Casimir inequalities for a spin-1 Heisenberg strip with three sites, one square and one pendant spin per cell

Each cell n ∈ ℤ has spins aₙ, bₙ and cₙ of length 1 (ħ = 1), and

H = Σₙ [aₙ·bₙ + 4 (aₙ·cₙ + cₙ·aₙ₊₂ + aₙ·aₙ₊₁)].

Bound the ground-state energy per cell, e, in exact rationals by adding angular momenta.

Bounds and percentage ranges are rounded outwards (lower ends down, upper ends up), but a fraction's decimal after ≈ is rounded to the nearest. The gap and percentages come from the printed bounds.

Averaged over n, let x = ⟨aₙ·bₙ⟩, y = ⟨aₙ·cₙ + cₙ·aₙ₊₂⟩/2 and z = ⟨aₙ·aₙ₊₁⟩, so that e = x + 8y + 4z. A block here is two groups of spins, with one coupling inside each and one between them. The pairs in a group of total length A add up to [A(A + 1) − Σs(s + 1)]/2, and groups of lengths A ≥ B have a scalar product in [−B(A + 1), AB]. A block's lowest level, averaged over its images under the lattice's symmetries, is a linear inequality on the means, and a linear program combines these.

Single bonds give x ≥ −2, y ≥ −2 and z ≥ −2, so e ≥ −2 − 16 − 8 = −26.

Blocks of three spins:
- a₁·(b₁ + a₂) ≥ −1×(2 + 1), so x + z ≥ −3 (the last optimum had −4).
- c₁·(a₁ + a₃) ≥ −1×(2 + 1), so y ≥ −3/2 (was −2).
- a₂·(a₁ + a₃) ≥ −1×(2 + 1), so z ≥ −3/2 (was −2).
Then e = (x + z) + 8y + 3z ≥ −3 − 12 − 9/2 = −39/2 = −19.5. An optimal point is x = −3/2, y = −3/2, z = −3/2.

Blocks of four spins:
- a₃·(c₁ + b₃ + c₃) ≥ −1×(3 + 1), so x + 2y ≥ −4 (was −9/2).
- a₂·(a₁ + b₂ + a₃) ≥ −1×(3 + 1), so x + 2z ≥ −4 (was −9/2).
- a₃·(c₁ + a₂ + c₃) ≥ −1×(3 + 1), so 2y + z ≥ −4 (was −9/2).
Then e = (2/3)(x + 2y) + (1/3)(x + 2z) + (10/3)(2y + z) ≥ −8/3 − 4/3 − 40/3 = −52/3 ≈ −17.3333. An optimal point is x = −4/3, y = −4/3, z = −4/3.

Blocks of five spins:
- a₃·(c₁ + a₂ + c₃ + a₄) ≥ −1×(4 + 1), so y + z ≥ −5/2 (was −8/3).
Then e = (x + 2y) + 2(y + z) + 2(2y + z) ≥ −4 − 5 − 8 = −17. An optimal point is x = −1, y = −3/2, z = −1. Such blocks of six gain nothing in x, y and z alone.

All two-group blocks of up to six among nine consecutive spins (ordered a₁, b₁, c₁, a₂, …), with 18 unknowns, stay at −17.

From above, take products of blocks in which two groups at full length are coupled to their least total spin. The projection theorem gives the moments, and a bond between blocks has their product. Periods of 1, 2 and 3 cells were searched.
- Single spins, repeated every two cells: point a₁, b₂, c₂ up and b₁, c₁, a₂ down. Then x = −1, y = −1 and z = −1, so e ≤ −13.
- Pairs: nothing lower was found.
- Up to five spins: nothing lower was found.

Numerically, weighted clusters of 8 spins certify e ≥ −16.095 (0.3 s for the best cluster tried), and a matrix-product state of bond dimension 32 certifies e ≤ −15.415 (2 s). The gap between the rational bounds −17 and −13 is 4.00, about 26% of |e| ≈ 15.415. By the numerical bounds, the rational lower bound's own error is 22 to 40% of that gap.

The matrix-product state has x = −0.962, y = −1.261 and z = −1.091 (uncertified). Its excess over −17, which includes its own error, is the sum of each inequality's slack times its multiplier:

inequality | slack | multiplier | product
x + 2y ≥ −4 | 0.516 | 1 | 0.516
y + z ≥ −5/2 | 0.148 | 2 | 0.296
2y + z ≥ −4 | 0.387 | 2 | 0.774

These products, from the rounded means, add up to 1.586.

With coupling J on the y and z bonds, e = x + 2Jy + Jz. Other blocks then matter too:
- a₃·(c₁ + a₂ + b₃ + c₃) ≥ −1×(4 + 1), so x + 2y + z ≥ −5.

J | optimal x, y, z | e ≥
0 to 1 | −2, −1, −1 | −2 − 3J
1 to 8 | −1, −3/2, −1 | −1 − 4J